Ground-state bootstrap of a soft mode with two components

On the whole of ℝ², with ħ = 1, H = ½(p_x² + p_y²) + V and
  V = −(x² + y²) − 0.1(x² + y²)² + 0.5x²y² + 0.1(x² + y²)³.
Bound the ground energy E₀ on both sides.

Bounds, including derived ones, are rounded outwards (lower ones down, upper ones up). Widths and growth factors come from the printed numbers, and keep two significant digits.

Expanded, V = 0.1x⁶ + 0.3x⁴y² + 0.3x²y⁴ + 0.1y⁶ − 0.1x⁴ + 0.3x²y² − 0.1y⁴ − x² − y². The ground state is invariant under y → −y, x → −x and (x, y) → (y, x). The partial derivatives of V are
  V_x = 0.6x⁵ + 1.2x³y² + 0.6xy⁴ − 0.4x³ + 0.6xy² − 2x
  V_y = 0.6x⁴y + 1.2x²y³ + 0.6y⁵ + 0.6x²y − 0.4y³ − 2y
Stationarity, ⟨[H, O]⟩ = 0, gives
  O = xp_x: ⟨p_x²⟩ = 0.6⟨x⁶⟩ + 1.2⟨x⁴y²⟩ + 0.6⟨x²y⁴⟩ − 0.4⟨x⁴⟩ + 0.6⟨x²y²⟩ − 2⟨x²⟩
So E₀ = ⟨ε⟩, with ε = 0.4x⁶ + 1.2x⁴y² + 1.2x²y⁴ + 0.4y⁶ − 0.3x⁴ + 0.9x²y² − 0.3y⁴ − 2x² − 2y².

Every state has ⟨O†O⟩ ≥ 0, and the ground state also has ⟨O†[H, O]⟩ ≥ 0, as O cannot lower its energy. For O = ∂_x + W, with a polynomial W, these are ⟨P⟩ ≥ 0 and ⟨N⟩ ≥ 0, where
  P = xV_x + W² − W_x, N = ½V_xx − 2WV_x + 0.5|∇W|², and likewise in the other variables.

From below:
  O = ∂_x − 0.18x + 0.37x³ + 0.52xy²: P₁ = 0.7369x⁶ + 1.5848x⁴y² + 0.8704x²y⁴ − 0.5332x⁴ + 0.4128x²y² − 3.0776x² − 0.52y² + 0.18
  O = ∂_y − 0.18y + 0.52x²y + 0.37y³: P₂ = 0.8704x⁴y² + 1.5848x²y⁴ + 0.7369y⁶ + 0.4128x²y² − 0.5332y⁴ − 0.52x² − 3.0776y² + 0.18
  ε − 0.5P₁ − 0.5P₂ = 0.03155x⁶ − 0.0276x⁴y² − 0.0276x²y⁴ + 0.03155y⁶ − 0.0334x⁴ + 0.4872x²y² − 0.0334y⁴ − 0.2012x² − 0.2012y² − 0.18
This equals −0.48 + Σ vᵀGv, where the positive pivots of G's Gaussian elimination show that it is a sum of squares:
  v = (y², x², 1), G = [0.0892, 0.0886, −0.1606; 0.0886, 0.0892, −0.1606; −0.1606, −0.1606, 0.3], pivots ≈ 0.089, 0.0012, 0.0099
  v = (xy², x³, x), G = [0.0522, −0.03985, 0.0775; −0.03985, 0.03155, −0.0613; 0.0775, −0.0613, 0.12], pivots ≈ 0.052, 0.0011, 8.9×10⁻⁴
  v = (y³, x²y, y), G = [0.03155, −0.0399, −0.0613; −0.0399, 0.0521, 0.0775; −0.0613, 0.0775, 0.12], pivots ≈ 0.032, 0.0016, 9.0×10⁻⁴
Hence E₀ ≥ −0.48.

From above:
  O = ∂_x + 2x: N₃ = −2.4x⁶ − 4.8x⁴y² − 2.4x²y⁴ + 3.1x⁴ − 0.6x²y² + 0.3y⁴ + 7.4x² + 0.3y² + 1
  O = ∂_y + 2y: N₄ = −2.4x⁴y² − 4.8x²y⁴ − 2.4y⁶ + 0.3x⁴ − 0.6x²y² + 3.1y⁴ + 0.3x² + 7.4y² + 1
  −ε − 0.2N₃ − 0.2N₄ = 0.08x⁶ + 0.24x⁴y² + 0.24x²y⁴ + 0.08y⁶ − 0.38x⁴ − 0.66x²y² − 0.38y⁴ + 0.46x² + 0.46y² − 0.4
This equals −0.4 + Σ vᵀGv:
  v = (xy², x³, x), G = [0.106, 0.065, −0.16; 0.065, 0.08, −0.19; −0.16, −0.19, 0.46], pivots ≈ 0.11, 0.040, 0.0082
  v = (y³, x²y, y), G = [0.08, 0.067, −0.19; 0.067, 0.11, −0.17; −0.19, −0.17, 0.46], pivots ≈ 0.080, 0.054, 0.0066
Hence E₀ ≤ 0.4.

From below:
  O = ∂_x − 0.3x + 0.43x³ + 0.68xy²: P₅ = 0.7849x⁶ + 1.7848x⁴y² + 1.0624x²y⁴ − 0.658x⁴ + 0.192x²y² − 3.2x² − 0.68y² + 0.3
  O = ∂_x + 0.06x + 0.09x³ + 1.1xy²: N₆ = −0.108x⁸ − 1.536x⁶y² − 2.748x⁴y⁴ − 1.32x²y⁶ + 0.628x⁴y² − 1.392x²y⁴ + 1.94445x⁴ + 8.845x²y² + 0.905y⁴ − 0.3438x² + 0.366y² − 0.9982
  O = ∂_y − 0.3y + 0.68x²y + 0.43y³: P₇ = 1.0624x⁴y² + 1.7848x²y⁴ + 0.7849y⁶ + 0.192x²y² − 0.658y⁴ − 0.68x² − 3.2y² + 0.3
  O = ∂_y + 0.06y + 1.1x²y + 0.09y³: N₈ = −1.32x⁶y² − 2.748x⁴y⁴ − 1.536x²y⁶ − 0.108y⁸ − 1.392x⁴y² + 0.628x²y⁴ + 0.905x⁴ + 8.845x²y² + 1.94445y⁴ + 0.366x² − 0.3438y² − 0.9982
  ε − 0.516P₅ − 0.0126N₆ − 0.516P₇ − 0.0126N₈ = 0.0013608x⁸ + 0.0359856x⁶y² + 0.0692496x⁴y⁴ + 0.0359856x²y⁶ + 0.0013608y⁸ − 0.0050084x⁶ − 0.2595288x⁴y² − 0.2595288x²y⁴ − 0.0050084y⁶ + 0.00362493x⁴ + 0.478962x²y² + 0.00362493y⁴ + 0.00180028x² + 0.00180028y² − 0.28444536
This equals −0.287 + Σ vᵀGv:
  v = (y⁴, x⁴, y², x², 1), G = [0.0013608, 0.0006148, −0.0025042, −0.0009644, −0.0006228; 0.0006148, 0.0013608, −0.0009644, −0.0025042, −0.0006228; −0.0025042, −0.0009644, 0.00487053, 0.001531, 0.00090014; −0.0009644, −0.0025042, 0.001531, 0.00487053, 0.00090014; −0.0006228, −0.0006228, 0.00090014, 0.00090014, 0.00255464], pivots ≈ 0.0014, 0.0011, 2.4×10⁻⁴, 2.1×10⁻⁴, 0.0019
  v = (xy³, x³y, xy), G = [0.0359856, 0.03401, −0.1288; 0.03401, 0.0359856, −0.1288; −0.1288, −0.1288, 0.4759], pivots ≈ 0.036, 0.0038, 0.0019
Hence E₀ ≥ −0.287.

Give weight 1 to x and y and weight 3 to each momentum. Both conditions, for all O up to a total weight, and stationarity, for products of two such O, form a semidefinite program in the moments. Its least and greatest ⟨H⟩ bound E₀, and its duals are checked exactly. The width between the bounds is relative to the zero-point energy, E₀ − min V ≈ 1.39.

constraints | free moments | lower | upper | width | seconds
⟨V⟩ with position moments only | 5 | −1.6193 | none | — | 0.02
weight 3, without ⟨O†[H, O]⟩ ≥ 0 | 5 | −0.47 | none | — | 0.03
weight 3 (12 operators) | 7 | −0.47 | 0.37 | 0.60 | 0.05
weight 4 (21 operators) | 12 | −0.252 | −0.06 | 0.14 | 0.09
weight 5 (33 operators) | 18 | −0.2359 | −0.13 | 0.076 | 0.1
weight 6 (51 operators) | 24 | −0.23375 | −0.2297 | 0.0029 | 0.2
weight 7 (75 operators) | 33 | −0.23358613 | −0.2335831 | 2.2×10⁻⁶ | 0.5
weight 8 (105 operators) | 42 | −0.23358552 | −0.23358549 | 2.2×10⁻⁸ | 1

Trial states give E₀ ≤ −0.12 (Hartree product) and E₀ ≤ −0.23358524 (44 oscillator states a variable). The bootstrap's upper bound passes the first at weight 5.

With constraints left out at weight 6, each bound's distance from the opposite end of the best interval, [−0.23358552, −0.23358549], grows by the factor in brackets:

restriction | lower | upper
momenta appear in no product | −0.252 (×110) | 0.36 (×150)
no product of two momenta | −0.23377 (×1.1) | −0.158 (×19)
⟨O†O⟩ only without momenta | −0.75 (×3100) | −0.02 (×55)
⟨O†[H, O]⟩ ≥ 0 only to weight 5, stationarity kept | −0.23376 (×1.1) | −0.2246 (×2.3)
⟨O†O⟩ only to weight 5 | −0.2352 (×9.8) | −0.153 (×21)

The same constraints bound other means. The further columns are uncertified.

mean of | certified at weight 6 | a loose optimum at weight 3, without ⟨O†[H, O]⟩ ≥ 0 | Hartree product state
x² | [0.6709, 0.6767] | 0.9446 | 0.59
x²y² | [0.3117, 0.3155] | 0 within 10⁻⁴ | 0.35
x⁴ | [1.0602, 1.0672] | 1.785 | 0.81
p_x² | [0.5263, 0.5320] | 0.69 | 0.51

The loose optimum has ⟨x⁴⟩/⟨x²⟩² = 2.00, while the true ratio is in [2.315, 2.371]. The covariance of x² and y² is in [−0.147, −0.134], so they are anticorrelated. The harmonic approximation min V + ½Σω, with min V ≈ −1.619 and ω ≈ 1.48, 3.12, gives 0.681, which is provably too high.